Seven neutrons in the 0i13/2 shell with pairing and a quadrupole force: bounds on the lowest I = 5/2 level

Seven neutrons occupy one j = 13/2 orbit, a finite basis of 14 states, as in the simplest model of ¹⁸⁹Pb on a ¹⁸²Pb core. In MeV,
H = −1.5 n₀ − 0.82 n₂ − 0.44 n₄ + 0.02 n₆ + 0.41 n₈ + 0.48 n₁₀ − 0.05 n₁₂,
where n_J counts the pairs of angular momentum J = 0, 2, …, 12. The pair energies are those of a quadrupole–quadrupole attraction, rounded, with a further 0.5 MeV of attraction for J = 0. Bound E, the lowest of the seven levels with total spin I = 5/2.

Bounds are rounded outwards (lower ones down, upper ones up), and the certificate's collected terms down. Gaps and percentages come from the printed numbers.

⟨H⟩ depends only on the mean n_J ≥ 0, so minimizing it under any conditions that every state obeys bounds E from below. There are 7·6/2 = 21 pairs, so E ≥ 21·(−1.5) = −31.5. Written as a sum over pairs, I² fixes X = 6 n₂ + 20 n₄ + 42 n₆ + 72 n₈ + 110 n₁₀ + 156 n₁₂ at I(I + 1) + 7·5·j(j + 1) = 35/4 + 6825/4 = 1715. These sum rules give −15.56, at n₀ ≈ 10.01 and n₁₂ ≈ 10.99.

The square of the rank-k multipole operator (k = 2, …, 13) can't be negative. Recoupled into pairs, it is G_k = 7 + 2 Σ R_k(J) n_J ≥ 0, with R_k(J) = −14{13/2 13/2 J; 13/2 13/2 k} (a 6j symbol). With v particles unpaired (the seniority), the quasi-spin Casimir gives n₀ = (7 − v)(9 − v)/28. The levels divide into 1 with v = 3, 4 with v = 5 and 2 with v = 7, so n₀ ≤ 6/7.

Of these 13 inequalities the minimum violates seven. Each step imposes the violated one that raises the bound most. Only the closest runners-up are named, and bounds come from the unrounded minima.
1. G₃ = 7 − (48620 n₀ + 31603 n₂ + 2105 n₄ − 19994 n₆ − 16654 n₈ + 10725 n₁₀ + 17303 n₁₂)/24310 is −20.8 there. Imposing G₃ ≥ 0 gives E ≥ −6.06, at n₀ ≈ 3.855, n₆ ≈ 8.417 and n₁₂ ≈ 8.727. In its place, G₁₃ (which was −13) would give −6.65, G₅ (which was −22) would give −8.57 and n₀ ≤ 6/7 would give −9.62.
2. Imposing n₀ ≤ 6/7 gives E ≥ −5.41, at n₀ = 6/7, n₄ ≈ 8.43, n₆ ≈ 2.47 and n₁₂ ≈ 9.25. In its place, G₇ (which was −7.6) would give −5.63, G₁₁ (which was −7.6) would give −5.67 and G₅ (which was −7.4) would give −5.68.
3. G₄ = 7 + (7956 n₀ + 3519 n₂ − 2263 n₄ − 3006 n₆ + 1494 n₈ + 2349 n₁₀ − 3861 n₁₂)/3978 is −6.9 there. Imposing G₄ ≥ 0 gives E ≥ −4.30, at n₀ = 6/7, n₂ ≈ 4.05, n₆ ≈ 6.09, n₈ ≈ 1.50 and n₁₂ ≈ 8.51. In its place, G₁₂ (which was −0.66) would give −5.35.
4. G₅ = 7 − (184756 n₀ + 39083 n₂ − 81415 n₄ − 2886 n₆ + 64614 n₈ − 60159 n₁₀ + 73931 n₁₂)/92378 is −4.1 there. Imposing G₅ ≥ 0 gives E ≥ −3.96, at n₀ = 6/7, n₂ ≈ 1.822, n₄ ≈ 5.325, n₆ ≈ 0.9745, n₈ ≈ 3.794 and n₁₂ ≈ 8.228. In its place, G₁₃ (which was −0.53) would give −4.09.
Now all 13 hold. For a certificate, subtract the conditions with rounded multipliers, collect terms, and give all 21 pairs the lowest coefficient:
H ≥ H − 0.4729 G₃ − 0.4829 (6/7 − n₀) − 0.2732 G₄ − 0.0822 G₅ − 0.006865 (X − 1715)
≥ 5.5614 − 0.4533 n₀ − 0.4534 n₂ − 0.4534 n₄ − 0.4534 n₆ − 0.4534 n₈ − 0.2814 n₁₀ − 0.4534 n₁₂
≥ 5.5614 − 21·0.4534 ≥ −3.96.
Leaving out one group at a time, the linear program falls to −9.52 without the odd-rank G_k, to −5.41 without the even-rank G_k and to −4.41 without seniority.

Trial states in this sector bound E from above. The one of seniority 3, with n_J ≈ 0.86, 1.06, 2.31, 2.90, 5.05, 4.33, 4.49, gives E ≤ 0.82. The best I = 5/2 vector in 162 determinants (60 ms), with n_J ≈ 0.29, 2.00, 2.56, 4.23, 2.63, 3.58, 5.71, gives E ≤ −0.60. (A state of greatest G₂ does as well, to two decimals.) The best vector's excess of 3.36 MeV over −3.96 comes from the certificate's terms (multiplier times value in the unrounded state), led by 0.4729·3.24 for G₃ (46%), 0.172·3.58 for n₁₀ (18%), 0.2732·2.24 for G₄ (18%), 0.0822·3.90 for G₅ (10%) and 0.4829·0.571 for (6/7 − n₀) (8%).

For O of the form a†a†a† (T1) or a†a†a (T2), the three-body terms of O†O + OO† ≥ 0 cancel, which leaves 34 matrix conditions on the n_J, of size ≤ 7. Step 4 violates 23, above all T2 at rank 7/2. That one implies 11 n₀ + 17 n₂ + 29 n₄ + 22 n₆ + 12 n₈ + 123 n₁₀ − 88 n₁₂ ≥ 0, where step 4 has −462, and this cut alone gives −3.13. With all 34, a minimum (uncertified) has n_J ≈ 0.86, 2.11, 2.96, 2.84, 2.90, 3.07, 6.26.
conditions | E ≥ | gap | time
sum rules | −15.56 | 712% | <1 ms
linear program | −3.96 | 160% | 2 ms
+ T1 | −2.13 | 73% | 20 ms
+ T2 | −1.91 | 62% | 60 ms
Gaps to the upper bound are shares of the 2.10 MeV of binding below 1.50, the mean energy of all states. So −1.91 ≤ E ≤ −0.60 MeV, with the lower bound from the T2 row, whose own certificate isn't printed.

Nearby spins have these numbers of levels, two lower bounds and upper bound.
I | levels | linear program | + T1, T2 | E ≤
1/2 | 3 | −3.74 | −1.56 | 0.31
3/2 | 4 | −4.00 | −1.93 | −0.50
5/2 | 7 | −3.96 | −1.91 | −0.60
7/2 | 9 | −3.92 | −1.89 | −1.02
9/2 | 10 | −3.85 | −1.85 | −1.16
11/2 | 11 | −3.78 | −1.81 | −1.36
13/2 | 13 | −3.93 | −2.12 | −1.46
15/2 | 12 | −3.56 | −1.67 | −0.82
The ground state lies at or below −1.46. Run on all 24 possible spins, listed or not, the linear program leaves I ≤ 33/2 for it, the least bound among the rest being −1.21 at I = 35/2. Adding T1 and T2 leaves I ≤ 17/2, the least bound among the rest being −1.44 at I = 19/2.